Overlapping pair projectors on a graph of eight sites and nine bonds

Each site has d states, and Pᵢⱼ projects two sites on the pair state (i,j) = Σₖ|kk⟩/√d. Enclose the lowest eigenvalue E₀ of
  (a) H = −2P₁₂ − 2P₂₃ − 4P₂₄ − 2P₃₅ − 4P₄₅ − 3P₄₆ − 2P₅₇ − 2P₆₇ − 2P₆₈, with d = 3
  (b) H = −2P₁₂ − 2P₂₃ − 3P₂₄ − 2P₃₅ − 3P₄₅ − 3P₄₆ − 2P₅₇ − 2P₆₇ − 2P₆₈, with d = 5
  (c) H = −2P₁₂ − 2P₂₃ − 2P₂₄ − 2P₃₅ − 3P₄₅ − 2P₄₆ − 2P₅₇ − 2P₆₇ − 2P₆₈, with d = 3

Bounds, including intermediate ones, are rounded outwards (lower ones down, upper ones up). Percentages come from the rounded numbers as printed.

(a) Giving each term its own lowest eigenvalue, E₀ ≥ −23. Two projectors that share a site obey PP′P = P/d², so their ranges overlap by 1/d. Divide each bond's coupling into weights w for its two ends. Around one site, Σ wP is then at most the top eigenvalue of the Gram matrix with diagonal w and other entries √(ww′)/d. That matrix is diagonal plus rank one, so a number λ, no less than any w, is at least that eigenvalue if Σ w/(dλ − (d − 1)w) ≤ 1. Split −H into the left sides of
  2P₁₂ + 2P₂₃ + 2P₂₄ ≤ 10/3, as 2/6 + 2/6 + 2/6 = 1
  2P₂₄ + 2P₄₅ + (3/2)P₄₆ ≤ 3.09, as 2/5.27 + 2/5.27 + 1.5/6.27 ≤ 0.9983
  2P₃₅ + 2P₄₅ + 2P₅₇ ≤ 10/3, as 2/6 + 2/6 + 2/6 = 1
  (3/2)P₄₆ + 2P₆₇ + 2P₆₈ ≤ 3.09, as 1.5/6.27 + 2/5.27 + 2/5.27 ≤ 0.9983
So E₀ ≥ −1927/150 ≥ −12.8467.

For an upper bound, take a + b + c with a = (1,2)(3,7)(4,5)(6,8), b = (1,7)(2,4)(3,5)(6,8), c = (1,7)(2,3)(4,5)(6,8). Two such products, drawn together, form loops, and overlap by d^(loops − pairs). Pᵢⱼ multiplies that by 1 if i and j are an odd number of steps apart on a loop, by 1/d if an even number, and by 1/d² if on different loops. So
  ⟨a|H|a⟩ = −(8 + 15/9) = −29/3
  ⟨a|b⟩ = 1/9, ⟨a|H|b⟩ = −(1/9)(16 + 2/3 + 5/9) = −155/81
  ⟨a|c⟩ = 1/3, ⟨a|H|c⟩ = −(1/3)(10 + 13/9) = −103/27
  ⟨b|H|b⟩ = −(8 + 15/9) = −29/3
  ⟨b|c⟩ = 1/3, ⟨b|H|c⟩ = −(1/3)(14 + 9/9) = −5
  ⟨c|H|c⟩ = −(8 + 15/9) = −29/3
and ⟨H⟩ = [−29/3 + 2·(−155/81) + 2·(−103/27) − 29/3 + 2·(−5) − 29/3]/[1 + 2·(1/9) + 2·(1/3) + 1 + 2·(1/3) + 1] = −4087/369 ≤ −11.0758.

Hence −12.8467 ≤ E₀ ≤ −11.0758, a gap of 21% of the trial energy's depth below the spectrum's mean (at −23/9). Numerically (uncertified) E₀ ≈ −12.3002, so the upper bound has 69% of the slack.

(b) Term by term, E₀ ≥ −21. Split −H into the left sides of
  2P₁₂ + 2P₂₃ + 2P₂₄ ≤ 2.8, as 2/6 + 2/6 + 2/6 = 1
  P₂₄ + P₄₅ + P₄₆ ≤ 1.4, as 1/3 + 1/3 + 1/3 = 1
  2P₃₅ + 2P₄₅ + 2P₅₇ ≤ 2.8, as 2/6 + 2/6 + 2/6 = 1
  2P₄₆ + 2P₆₇ + 2P₆₈ ≤ 2.8, as 2/6 + 2/6 + 2/6 = 1
So E₀ ≥ −49/5 = −9.8.

For an upper bound, take a + b + c with a = (1,2)(3,5)(4,6)(7,8), b = (1,2)(3,8)(4,6)(5,7), c = (1,2)(3,8)(4,5)(6,7). So
  ⟨a|H|a⟩ = −(7 + 14/25) = −189/25
  ⟨a|b⟩ = 1/5, ⟨a|H|b⟩ = −(1/5)(9 + 12/25) = −237/125
  ⟨a|c⟩ = 1/25, ⟨a|H|c⟩ = −(1/25)(14 + 2/5 + 5/25) = −73/125
  ⟨b|H|b⟩ = −(7 + 14/25) = −189/25
  ⟨b|c⟩ = 1/5, ⟨b|H|c⟩ = −(1/5)(12 + 9/25) = −309/125
  ⟨c|H|c⟩ = −(7 + 14/25) = −189/25
and ⟨H⟩ = [−189/25 + 2·(−237/125) + 2·(−73/125) − 189/25 + 2·(−309/125) − 189/25]/[1 + 2·(1/5) + 2·(1/25) + 1 + 2·(1/5) + 1] = −4073/485 ≤ −8.3979.

Hence −9.8 ≤ E₀ ≤ −8.3979, a gap of 19% of the trial energy's depth below the spectrum's mean (at −21/25).

(c) Term by term, E₀ ≥ −19. Split −H into the left sides of
  2P₁₂ + 2P₂₃ + (3/2)P₂₄ ≤ 3.09, as 2/5.27 + 2/5.27 + 1.5/6.27 ≤ 0.9983
  (1/2)P₂₄ + (1/2)P₄₅ + (1/2)P₄₆ ≤ 5/6, as 0.5/1.5 + 0.5/1.5 + 0.5/1.5 = 1
  2P₃₅ + (5/2)P₄₅ + 2P₅₇ ≤ 3.65, as 2/6.95 + 2.5/5.95 + 2/6.95 ≤ 0.9958
  (3/2)P₄₆ + 2P₆₇ + 2P₆₈ ≤ 3.09, as 1.5/6.27 + 2/5.27 + 2/5.27 ≤ 0.9983
So E₀ ≥ −3199/300 ≥ −10.6634.

For an upper bound, take a + b + c with a = (1,2)(3,7)(4,5)(6,8), b = (1,2)(3,8)(4,5)(6,7), c = (1,2)(3,8)(4,6)(5,7). So
  ⟨a|H|a⟩ = −(7 + 12/9) = −25/3
  ⟨a|b⟩ = 1/3, ⟨a|H|b⟩ = −(1/3)(9 + 10/9) = −91/27
  ⟨a|c⟩ = 1/9, ⟨a|H|c⟩ = −(1/9)(13 + 2/3 + 4/9) = −127/81
  ⟨b|H|b⟩ = −(7 + 12/9) = −25/3
  ⟨b|c⟩ = 1/3, ⟨b|H|c⟩ = −(1/3)(11 + 8/9) = −107/27
  ⟨c|H|c⟩ = −(6 + 13/9) = −67/9
and ⟨H⟩ = [−25/3 + 2·(−91/27) + 2·(−127/81) − 25/3 + 2·(−107/27) − 67/9]/[1 + 2·(1/3) + 2·(1/9) + 1 + 2·(1/3) + 1] = −3395/369 ≤ −9.2005.

Hence −10.6634 ≤ E₀ ≤ −9.2005, a gap of 21% of the trial energy's depth below the spectrum's mean (at −19/9). Numerically E₀ ≈ −10.2998, so the upper bound has 75% of the slack.